Ising model on the rectangular lattice, with J₁, J₂, J₄ and Y

The infinite rectangular lattice consists of the integer points (x, y), with metric R² = x² + 2y². Each site has a spin σ = ±1, and H = Σ J σᵢσⱼ + Σ Y σᵢσⱼσₖσₗ, counting each pair once, with couplings labelled by symmetry class. Y acts on every image of the 4-site cluster (−1,0), (0,0), (1,0), (0,1) (2 per site).

class | R² | example | pairs per site
1 | 1 | (0,0) to (1,0) | 1
2 | 2 | (0,0) to (0,1) | 1
4 | 4 | (0,0) to (2,0) | 1

Bound the ground-state energy per site, E₀, for (J₁, J₂, J₄, Y) = (3, 1, 1, −1), (3, −2, 1, 1) and (2, 2, 2, 1).

With spatial averages C = ⟨σᵢσⱼ⟩ and U = ⟨σᵢσⱼσₖσₗ⟩, the energy per site is E = J₁C₁ + J₂C₂ + J₄C₄ + 2YU. An inequality that holds in every state of a small cluster can be averaged over all the cluster's symmetry images. That makes it a linear constraint on these moments in any configuration, periodic or not. Below, a, b, c, … are the values on a cluster's sites, in order, and brackets give the classes of their pairs. Each step adds a constraint that the last optimum violates, and minimizes E again. The steps were picked from a wider search, with the final certificate known.

For (3, 1, 1, −1), E = 3C₁ + C₂ + C₄ − 2U. Term by term, E ≥ −7 at the moments (C₁, C₂, C₄, U) = (−1, −1, −1, 1).
On the straight row a (0,0), b (1,0), c (2,0) [ab, bc in class 1; ac in 4], ⟨(a+b+c)²⟩ = 3 + 4C₁ + 2C₄ ≥ 1, as the sum is odd, so L₁ = 1 + 2C₁ + C₄ ≥ 0. It was −2 at the last optimum; now linear programming gives E ≥ −5 at (−1, −1, 1, 1).
On the 4-site cluster a (−1,0), b (0,0), c (1,0), d (0,1), add these lines, whose means follow the arrows:
  bd → C₂
  −ac → −C₄
  −abcd → −U
Over 2⁴ states the least sum is −1, so L₂ = 1 + C₂ − C₄ − U ≥ 0. It was −2; now E ≥ −4 at (0, −1, −1, 1).
The certificate is E + 4 = (3/2)L₁ + (1/2)L₂ + (1/2)(1 + C₂) + (3/2)(1 − U), in which no term is negative. From above, a search of periodic cells suggests σ = −1 only where x + 2y ≡ 0, 1 mod 4 (4-site cell). Per cell 2 of 4, 4 of 4 and 4 of 4 pairs are antiparallel, which matches the optimum, so E₀ = −4.
Relative to the ordering energy (a uniformly random configuration’s energy minus this one’s), 4, the gap went 75%, 25%, 0, and dropping one constraint reopens it to 75% (L₁) or 25% (L₂). For general couplings the multipliers are J₁/2 on L₁, (J₁ − 2J₄)/2 on L₂, (2J₂ + 2J₄ − J₁)/2 on (1 + C₂) and (2J₄ − J₁ − 4Y)/2 on (1 − U). Varying J₂ alone, the proof holds for J₂ ≥ 1/2. Below 1/2 the structure is beaten by σ = −1 only where x ≡ 0 mod 2 (2-site cell), with moments (−1, 1, 1, 1).

For (3, −2, 1, 1), E = 3C₁ − 2C₂ + C₄ + 2U. With L₁ and L₂, E ≥ −6 at (−1, 1, 1, −1).
On the sites of L₂, add:
  −bd → −C₂
  −ac → −C₄
  abcd → U
Over 2⁴ states the least sum is −1, so L₃ = 1 − C₂ − C₄ + U ≥ 0. It was −2; now E ≥ −5 at (0, 1, −1, −1).
The certificate is E + 5 = (3/2)L₁ + (1/2)L₃ + (3/2)(1 − C₂) + (3/2)(1 + U). Take σ = −1 only where x ≡ 0, 1 mod 4 (4-site cell). Per cell 2 of 4, 0 of 4 and 4 of 4 pairs are antiparallel, which matches the optimum, so E₀ = −5.
Relative to the ordering energy, 5, the gap went 20%, 0, and dropping one constraint reopens it to 60% (L₁) or 20% (L₃). As C₁ = (1/2)L₁ + (1/2)L₃ − (1/2)(1 − C₂) − (1/2)(1 + U), any configuration within ε of E₀ has −(1/3)ε ≤ C₁ ≤ ε.

For (2, 2, 2, 1), E = 2C₁ + 2C₂ + 2C₄ + 2U. With L₁ to L₃, E ≥ −6 at (0, −1, −1, −1).
On the sites of L₂, add:
  bd → C₂
  ac → C₄
  abcd → U
Over 2⁴ states the least sum is −1, so L₄ = 1 + C₂ + C₄ + U ≥ 0. It was −2; now E ≥ −4 at (−1, −1, 1, −1).
The certificate is E + 4 = L₁ + L₄ + (1 + C₂) + (1 + U). Take σ = −1 only where x + y ≡ 0 mod 2 (2-site cell). Per cell 2 of 2, 2 of 2 and 0 of 2 pairs are antiparallel, which matches the optimum, so E₀ = −4.
Relative to the ordering energy, 4, the gap went 50%, 0, and dropping one constraint reopens it to 50% (L₄). Dropping just L₁ costs nothing. For general couplings the multipliers are J₁/2 on L₁, (2J₄ − J₁)/2 on L₄, (J₁ + 2J₂ − 2J₄)/2 on (1 + C₂) and (J₁ − 2J₄ + 4Y)/2 on (1 + U). Varying J₂ alone, the proof holds for J₂ ≥ 1. Below 1 the structure is beaten by σ = −1 only where x ≡ 0, 1 mod 4 (4-site cell), with moments (0, 1, −1, −1).

The searches whose results were kept took 0.03 s, with candidate clusters and inequalities already listed.